Certifying the spin gap of a pentagonal antiprism in the Hubbard model

The 10 sites have one orbital each, and the 20 bonds are 1–2–…–10, 1–3, 1–9, 1–10, 2–4, 2–10, 3–5, 4–6, 5–7, 6–8, 7–9 and 8–10. The Hamiltonian is H = −t Σ hᵢⱼ + U Σ nᵢ↑nᵢ↓, where hᵢⱼ = Σσ (c†ᵢσ cⱼσ + h.c.) hops along a bond. Here t = 1 and U = 1, so energies are in units of t.

For 11 electrons in this finite lattice model, E(S) is the lowest energy with total spin S. Which spin lies lowest, and by how much?

Bounds are rounded outwards (lower ones down, upper ones up). Gaps and percentages come from the rounded numbers.

The one-electron levels are −4, −2.236 (twice), 0, 1 (four times) and 2.236 (twice), so 11 free electrons leave an open shell, with three in the four orbitals at 1. The table has the first four of the five possible spins.

S | multiplets | free electrons | E(S) ≤ (Lanczos vector)
1/2 | 27,720 | −13.94 | −11.3112
3/2 | 19,800 | −13.94 | −11.2655
5/2 | 4,950 | −12.94 | −10.6032
7/2 | 440 | −8.47 | −6.7055

The trial states suggest Δ = E(3/2) − E(1/2) ≈ 0.0457, but a positive lower bound on Δ needs a lower bound on E(3/2) above −11.3112. We minimize ⟨H⟩ over moments for which ⟨A†B⟩ is a positive semidefinite matrix, and verify the dual solution in interval arithmetic. The sector enters as ⟨A†Z⟩ = 0 for Z = Σnᵢ − 11 and the total Sᶻ − S and S⁺, which annihilate a multiplet's top state. Moments are averaged over the 20 permutations of the sites that preserve H. Rung 0 draws A and B from 1, cᵢσ, nᵢ, nᵢ↑nᵢ↓, cᵢ↑cᵢ↓ and the spins Sᵢ, and each later rung adds a family, all together with adjoints, spin-rotated images and i ↔ j.

rung | added | moments | seconds | E(1/2) ≥ | E(3/2) ≥ | Δ ≥ | Δ ≤
0 | – | 53 and 53 | 0.1 | −12.9443 | −12.9443 | −1.6331 | 1.6788
1 | nᵢ↓cᵢ↑ on the 10 sites | 73 and 73 | 0.2 | −11.9498 | −11.6345 | −0.3233 | 0.6843
2 | Sᶻᵢcⱼ↑ + S⁻ᵢcⱼ↓ on the 20 bonds | 231 and 231 | 0.8 | −11.5779 | −11.4584 | −0.1472 | 0.3124
3 | Sᶻᵢcₖ↑ + S⁻ᵢcₖ↓ on the 20 pairs i, k two bonds apart | 521 and 521 | 3.7 | −11.5146 | −11.3967 | −0.0855 | 0.2491
4 | c†c and cc on all 45 pairs (the D, Q and G conditions) | 857 and 857 | 8.9 | −11.3678 | −11.3058 | 0.0054 | 0.1023
5 | nᵢcⱼ↑ on the 20 bonds | 1173 and 1173 | 25 | −11.3655 | −11.3028 | 0.0084 | 0.1000
6 | c†ⱼ↓cᵢ↑cᵢ↓ on the 20 bonds | 1591 and 1591 | 40 | −11.3546 | −11.2969 | 0.0143 | 0.0891

Rung 4 is the first to prove Δ > 0, and the last bracket is 164% as wide as the expected gap. For the other spins, rung 1 without the condition on S⁺ gives E(S) ≥ −10.6629 for all S ≥ 5/2. So the ground state is a doublet, and these bounds put every other spin at least 0.0143 higher. The differences of each rung's two lower bounds, 0.3153, 0.1195, 0.1179, 0.0620, 0.0627 and 0.0577 from rung 1 on, are only estimates. At rung 6, a rotation-invariant mixture with only ⟨S²⟩ ≥ 15/4 has 726 moments and gives E(3/2) ≥ −11.3413, a loss of 0.0444. Keeping Sᶻ = 3/2 but dropping the condition on S⁺ gives −11.2979, a loss of 0.0010.

Some uncertified moments at rung 6, beside the symmetry-averaged trial states', are:

moment | S = 1/2, optimum | S = 1/2, trial | S = 3/2, optimum | S = 3/2, trial
⟨Sᶻ₁⟩ | 0.050 | 0.050 | 0.150 | 0.150
⟨h₁₂⟩ | 0.373 | 0.356 | 0.427 | 0.387
⟨h₁₃⟩ | 1.002 | 1.023 | 0.951 | 0.995
electrons per orbital at −4.000 | 1.992 | 1.993 | 1.994 | 1.995
electrons per orbital at −2.236 | 1.990 | 1.993 | 1.991 | 1.994
electrons per orbital at 0.000 | 1.954 | 1.968 | 1.965 | 1.975
electrons per orbital at 1.000 | 0.759 | 0.754 | 0.757 | 0.754
electrons per orbital at 2.236 | 0.019 | 0.019 | 0.015 | 0.014

For other values of U the first rungs give these lower bounds on Δ.

U | E(1/2) ≤ | E(3/2) ≤ | difference | rung 1 | rung 2 | rung 3 | rung 4 | rung 5 | rung 6
−8 | −46.632 | −41.338 | 5.294 | 3.542 | 3.667 | 3.780 | 4.357 | 4.448 | 4.627
−2 | −20.944 | −19.977 | 0.967 | 0.315 | 0.406 | 0.491 | 0.809 | 0.829 | 0.856
2 | −8.981 | −8.838 | 0.143 | −0.818 | −0.325 | −0.204 | −0.025 | −0.017 | −0.002
4 | −5.039 | −4.722 | 0.317 | −1.540 | −0.539 | −0.385 | −0.220 | −0.198 | −0.169
8 | 1.078 | 1.451 | 0.373 | −2.325 | −0.776 | −0.638 | −0.525 | −0.481 | −0.428
16 | 10.673 | 10.929 | 0.256 | −2.771 | −0.964 | −0.842 | −0.763 | −0.652 | −0.580